Three to six bosons with gravity and Yukawa repulsion: energy bounds

N bosons move in the three-dimensional continuum at zero total momentum, with H = Σpᵢ²/2m + Σv(rᵢⱼ) and
v(r) = −1/r + 3 exp(−2r)/r.
Units are ħ = m = 1. Bound the ground-state energy E for N = 3 to 6, and decide which clusters are stable.

Bounds and ranges are rounded outwards (lower ends down, upper ends up), with pair levels rounded down, and ⟨h⟩ and its terms up. Percentages come from the printed numbers, and those after ≤ are rounded up.

Pair bounds. E is at least the number of pairs times the lowest level of h = −a∇² + v. Dropping each pair's overall motion gives a = 1/(N − 1); the Hall–Post identity Σ(pᵢ − pⱼ)² = NΣpᵢ² − (Σpᵢ)² drops nothing and gives a = 2/N. From above, exp(−Σrᵢⱼ²/2Ns) gives each pair ⟨h⟩ = 3a/4s + ⟨v⟩. Percentages are gaps to the best upper bound, relative to its size.

N = 3. With a = 0.5, E ≥ 3 × (−0.25065) = −0.75195 (16%); with a ≈ 0.6667, E ≥ 3 × (−0.21797) = −0.65391 (1.0%, 0.02 s). At s = 4.42, E ≤ 3 × (0.1132 − 0.3237) = −0.6315; a function of Σrᵢⱼ² reaches −0.6397.

N = 4. With a ≈ 0.3333, E ≥ 6 × (−0.2960) = −1.7760 (20%); with a = 0.5, E ≥ 6 × (−0.2507) = −1.5042 (1.4%, 0.02 s). At s = 3.43, E ≤ 6 × (0.1094 − 0.3520) = −1.4556; a function of Σrᵢⱼ² reaches −1.4630.

N = 5. With a = 0.25, E ≥ 10 × (−0.3268) = −3.2680 (21%); with a = 0.4, E ≥ 10 × (−0.2759) = −2.7590 (1.8%, 0.01 s). At s = 2.91, E ≤ 10 × (0.1031 − 0.3696) = −2.6650; a function of Σrᵢⱼ² reaches −2.6699.

N = 6. With a = 0.2, E ≥ 15 × (−0.3495) = −5.2425 (21%); with a ≈ 0.3333, E ≥ 15 × (−0.2960) = −4.4400 (2.3%, 0.02 s). At s = 2.58, E ≤ 15 × (0.09690 − 0.38168) = −4.27170; a function of Σrᵢⱼ² reaches −4.27528.

Upper bounds from sums of K Gaussians exp(−Σcᵢⱼrᵢⱼ²), symmetrized as needed:
system | K | E ≤ | gap to the best lower bound | time
N = 3 | 1 | −0.6319 | 3.4% | 0.02 s
N = 3 | 4 | −0.6472 | 1.0% | 0.2 s
N = 3 | 12 | −0.6474 | 1.0% | 0.5 s
N = 3 | 32 | −0.6474 | 1.0% | 3.9 s
N = 4 | 1 | −1.456 | 3.3% | 0.02 s
N = 4 | 4 | −1.482 | 1.5% | 0.5 s
N = 4 | 10 | −1.482 | 1.5% | 1.8 s
N = 4 | 24 | −1.483 | 1.4% | 16 s
N = 5 | 1 | −2.665 | 3.5% | 0.05 s
N = 5 | 2 | −2.703 | 2.1% | 1.1 s
N = 5 | 6 | −2.708 | 1.9% | 11 s
N = 5 | 14 | −2.709 | 1.8% | 51 s
N = 6 | 1 | −4.271 | 3.9% | 0.4 s
N = 6 | 2 | −4.334 | 2.4% | 15 s
N = 6 | 4 | −4.340 | 2.3% | 57 s
N = 6 | 7 | −4.342 | 2.3% | 140 s
Temple's inequality is not used, as it needs ⟨H²⟩, which for this potential and these states was not available in closed form.

Uncertified moments, in h's lowest level / in the last trial state:
N | ⟨T⟩ | rms r | R: probability of r < R
3 | 0.3395 / 0.3395 | 3.808 / 3.752 | 1.5: 0.095 / 0.091; 3.1: 0.490 / 0.482; 6.6: 0.951 / 0.960
4 | 0.6810 / 0.6714 | 3.276 / 3.240 | 1.4: 0.105 / 0.101; 2.7: 0.488 / 0.472; 5.6: 0.951 / 0.961
5 | 1.118 / 1.079 | 2.952 / 2.946 | 1.3: 0.103 / 0.101; 2.5: 0.501 / 0.478; 5: 0.951 / 0.959
6 | 1.641 / 1.546 | 2.731 / 2.753 | 1.2: 0.094 / 0.094; 2.3: 0.488 / 0.458; 4.5: 0.946 / 0.950
Dividing ⟨h⟩'s excess by h's even-parity gap bounds the chance that a pair is outside that level: (−0.215800 + 0.21797)/0.14742 ≤ 1.5% for N = 3, (−0.24716 + 0.2507)/0.1640 ≤ 2.2% for N = 4, (−0.27090 + 0.2759)/0.1751 ≤ 2.9% for N = 5 and (−0.28946 + 0.2960)/0.1827 ≤ 3.6% for N = 6.

Results. Two particles have energy in [−0.17307, −0.17306]. For N = 3, −0.65391 ≤ E ≤ −0.6474: it is 0.4743 to 0.4809 below its lowest break-up threshold. For N = 4, −1.5042 ≤ E ≤ −1.483: it is 0.829 to 0.857 below its lowest break-up threshold. For N = 5, −2.7590 ≤ E ≤ −2.709: it is 1.204 to 1.276 below its lowest break-up threshold. For N = 6, −4.4400 ≤ E ≤ −4.342: it is 1.58 to 1.74 below its lowest break-up threshold.